A moment bootstrap for the extended Hubbard model on a chain with four-rings and four sites per cell at n = 1

Spin-½ electrons move on an infinite one-dimensional lattice with sites A, B, C and D in each cell. Each cell's bonds, with the far end's cell offset in brackets, are of four types:
  α: A–B
  β: B–D
  γ: C–D
  δ: A–B(1), B–A(1)
Coordination numbers are 3 for A, 4 for B, 1 for C, and 2 for D.

  H = Σ_bonds [−t T_ij + V q_i q_j] + Σ_sites (U/2) q_i²,

with T_ij = Σ_σ (c†_iσ c_jσ + h.c.) and q_i = n_i − 1. Here t = 1, V = 1.5 and U = 8. There is n = 1 electron per site, and e is the ground-state energy per site. Which families of operators raise the lower bound on e most?

Bounds on e are rounded outwards (lower ones down, upper ones up). Gaps and percentages come from the rounded bounds.

For any operators O_a, the matrix ⟨O_a† O_b⟩ is positive semidefinite. The expectation values (moments) of a ground state averaged over the symmetries of H, particle–hole included, obey this. So the least energy of all symmetric moments that do, and that have the given density, is a lower bound, which a sum of squares certifies. Sites are named by position, so B1 is site B of cell 1. The equations of motion
  [c↑(A1), H] = −[c↑(B0) + c↑(B1) + c↑(B2)] + 8(n↓(A1) − ½) c↑(A1) + 1.5 [q(B0) + q(B1) + q(B2)] c↑(A1),
  [c↑(B1), H] = −[c↑(A0) + c↑(A1) + c↑(D1) + c↑(A2)] + 8(n↓(B1) − ½) c↑(B1) + 1.5 [q(A0) + q(A1) + q(D1) + q(A2)] c↑(B1),
  [c↑(C0), H] = 8(n↓(C0) − ½) c↑(C0) − c↑(D0) + 1.5 q(D0) c↑(C0)
suggest which O to try.

Positive density matrices on single bonds, kept throughout, give e ≥ −1.6566. At that optimum the amplitudes g = ⟨c†_i↑ c_j↑⟩ around site B have Σg² = 3 × 0.467² + 0.434² ≈ 0.843, above Pauli's limit ⟨n↑⟩(1 − ⟨n↑⟩) = 0.500 × 0.500 ≈ 0.250. Operators are taken from windows: those of radius 0 to 3, counted in bonds, around the site D0 hold 1, 3, 6 and 10 sites. Taking as O every c_i and c†_i in the largest window gives −1.0964. That optimum has Σg² = 0.202² + 0.265² + 2 × 0.263² ≈ 0.249. The site is empty, spin up, spin down or doubly occupied with probabilities 0.038, 0.462, 0.462 and 0.038, for which Cauchy–Schwarz allows 0.462(√0.038 + √0.038)² ≈ 0.070, so no state has these moments. Adding b_iσ = (2n_i,−σ − 1)c_iσ gives −0.7476. With windows of radius 0, 1, 2 and 3 this bound is −1.6566, −1.5077, −0.7864 and −0.7476.

Upper bounds come from trial states. Uncorrelated sites, filled at random so as to minimize just the on-site terms, have energy 0. A Hartree–Fock state (local spins up to 0.48, hardly any net spin) gives e ≤ −0.3581. Matrix-product states of bond dimension 16, 40 and 100 give e ≤ −0.4032, −0.4302 and −0.4376. A gap is the distance from a lower bound to −0.4376, relative to the energy 0.4376 gained over the uncorrelated sites.

Each round now tries every remaining family and keeps the best. One-site operators fill the window of radius 3, and the others that of radius 2, which has 5 bonds. Here a pair i, j is a bond; a triple i, j, k is any three connected sites; l is two bonds from i; S is the spin. Adjoints and all spin components are included. The 3-site ρ is the density matrix of the sites A0 B0 D0, B0 C0 D0 and A0 B0 A1. A ground state also has ⟨[H, O]⟩ = 0, which is tried for number-conserving O of low degree whose equation needs no new moments. Each entry is the rise of the rounded lower bound, in percent of the distance 0.3100 from −0.7476 to the upper bound, and 0 stands for anything under 0.05.
family | new moments at first | round 1 | round 2 | round 3 | round 4 | round 5 | round 6
{n_i, n_i², S_i, c†_i c_j} | 97 | 38.6 | 2.1 | 0.6 | 0.5 | 0.5 | 0
{c_i c_i, c_i c_j} | 31 | 0 | 0 | 0 | 0 | 0 | 0
q_i c_j | 59 | 50.0 | kept | kept | kept | kept | kept
S_i c_j | 63 | 31.6 | 14.6 | kept | kept | kept | kept
c†_i c_j c_j | 55 | 1.5 | 7.8 | 4.5 | 3.5 | kept | kept
S_i S_j | 16 | 0 | 0 | 0 | 0 | 0 | 0
q_i q_j | 12 | 0 | 0 | 0 | 0 | 0 | 0
S_i b_j | 63 | 27.3 | 10.3 | 4.8 | 2.8 | 1.2 | 1.1
q_i b_j | 59 | 29.1 | 4.8 | 3.2 | 2.9 | 1.2 | 0.4
q_i q_j c_k | 241 | 0 | 0.5 | 0.3 | 0.3 | 0.2 | 0.6
S_i c_l | 84 | 3.2 | 4.5 | 6.3 | kept | kept | kept
3-site ρ | 114 | 25.5 | 6.4 | 3.7 | 2.2 | 1.5 | kept
⟨[H, O]⟩ = 0 | 0 | no equations | 0.3 | 0.8 | 0.8 | 0.6 | 0.6
Once q_i c_j is in, the gain from c†_i c_j c_j grows from 1.5% to 7.8%. Most of what {n_i, n_i², S_i, c†_i c_j} offered in round 1 is also supplied by q_i c_j. Most of what q_i b_j offered in round 1 is also supplied by q_i c_j.

In the ladder each row adds to those above it. The last columns are some uncertified means at one optimum. Sums and limits use their unrounded values.
added | moments | largest matrix | seconds for this solve alone | lower bound | gap | q_i² on A | q_i² on B | T_ij on α | T_ij on β | T_ij on δ | Σg² | its Cauchy–Schwarz limit
bonds only | 28 | 4 | <0.1 | −1.6566 | 279% | 0.321 | 0.321 | 1.868 | 1.736 | 1.868 | 0.843 | 0.218
c_i | 34 | 10 | <0.1 | −1.0964 | 151% | 0.076 | 0.076 | 0.808 | 1.059 | 1.052 | 0.249 | 0.070
b_i | 56 | 20 | <0.1 | −0.7476 | 71% | 0.248 | 0.248 | 0.668 | 0.763 | 0.948 | 0.177 | 0.187
q_i c_j | 115 | 30 | <0.1 | −0.5925 | 35% | 0.152 | 0.193 | 0.643 | 0.710 | 0.762 | 0.130 | 0.156
S_i c_j | 186 | 40 | <0.1 | −0.5473 | 25% | 0.149 | 0.205 | 0.626 | 0.678 | 0.769 | 0.127 | 0.163
S_i c_l | 300 | 54 | <0.1 | −0.5277 | 21% | 0.154 | 0.205 | 0.570 | 0.609 | 0.779 | 0.119 | 0.163
c†_i c_j c_j | 390 | 64 | 0.1 | −0.5169 | 18% | 0.149 | 0.197 | 0.550 | 0.580 | 0.775 | 0.115 | 0.158
3-site ρ | 444 | 64 | 0.1 | −0.5123 | 17% | 0.146 | 0.194 | 0.556 | 0.584 | 0.769 | 0.115 | 0.157
S_i b_j | 551 | 74 | 0.2 | −0.5090 | 16% | 0.147 | 0.194 | 0.557 | 0.572 | 0.768 | 0.114 | 0.156
all the others at once | 1000 | 105 | 0.7 | −0.5022 | 15% | 0.143 | 0.187 | 0.554 | 0.523 | 0.759 | 0.108 | 0.152
A spin with four neighbours has Σ_j S_i·S_j ≥ −1.5. In the row 'q_i c_j', site B holds a spin with probability 0.806, which allows −1.209, yet the sum is −1.603. The later rows respect this to 0.01 at that site.

From the bound −0.5090 after round 6, leaving out b_i costs 0.1313; c_i costs 0.1197; q_i c_j costs 0.0557; S_i c_j costs 0.0161; S_i c_l costs 0.0105; 3-site ρ costs 0.0043; S_i b_j costs 0.0033; c†_i c_j c_j costs 0.0031.

The gap 0.0646 of the best bound splits among the terms of H by the difference of their uncertified means:
term | coefficient per site | mean in the bound | in the best trial state | part of the gap
q_i² on A | 1 | 0.14292 | 0.11166 | −0.0313
q_i² on B | 1 | 0.18651 | 0.13948 | −0.0470
q_i² on C | 1 | 0.07015 | 0.07069 | 0.0005
q_i² on D | 1 | 0.10386 | 0.10126 | −0.0026
T_ij on α bonds | −0.25 | 0.55425 | 0.52944 | 0.0062
q_i q_j on α bonds | 0.375 | −0.05486 | −0.03176 | 0.0087
T_ij on β bonds | −0.25 | 0.52295 | 0.48987 | 0.0083
q_i q_j on β bonds | 0.375 | −0.03566 | −0.03119 | 0.0017
T_ij on γ bonds | −0.25 | 0.95646 | 0.97382 | −0.0043
q_i q_j on γ bonds | 0.375 | −0.06702 | −0.06782 | −0.0003
T_ij on δ bonds | −0.5 | 0.75916 | 0.57329 | 0.0929
q_i q_j on δ bonds | 0.75 | −0.07805 | −0.03571 | 0.0318

Result: −0.5022 ≤ e ≤ −0.4376, a gap of 15%. The best mean-field energy found, −0.3581, is too high by 0.0795 to 0.1441.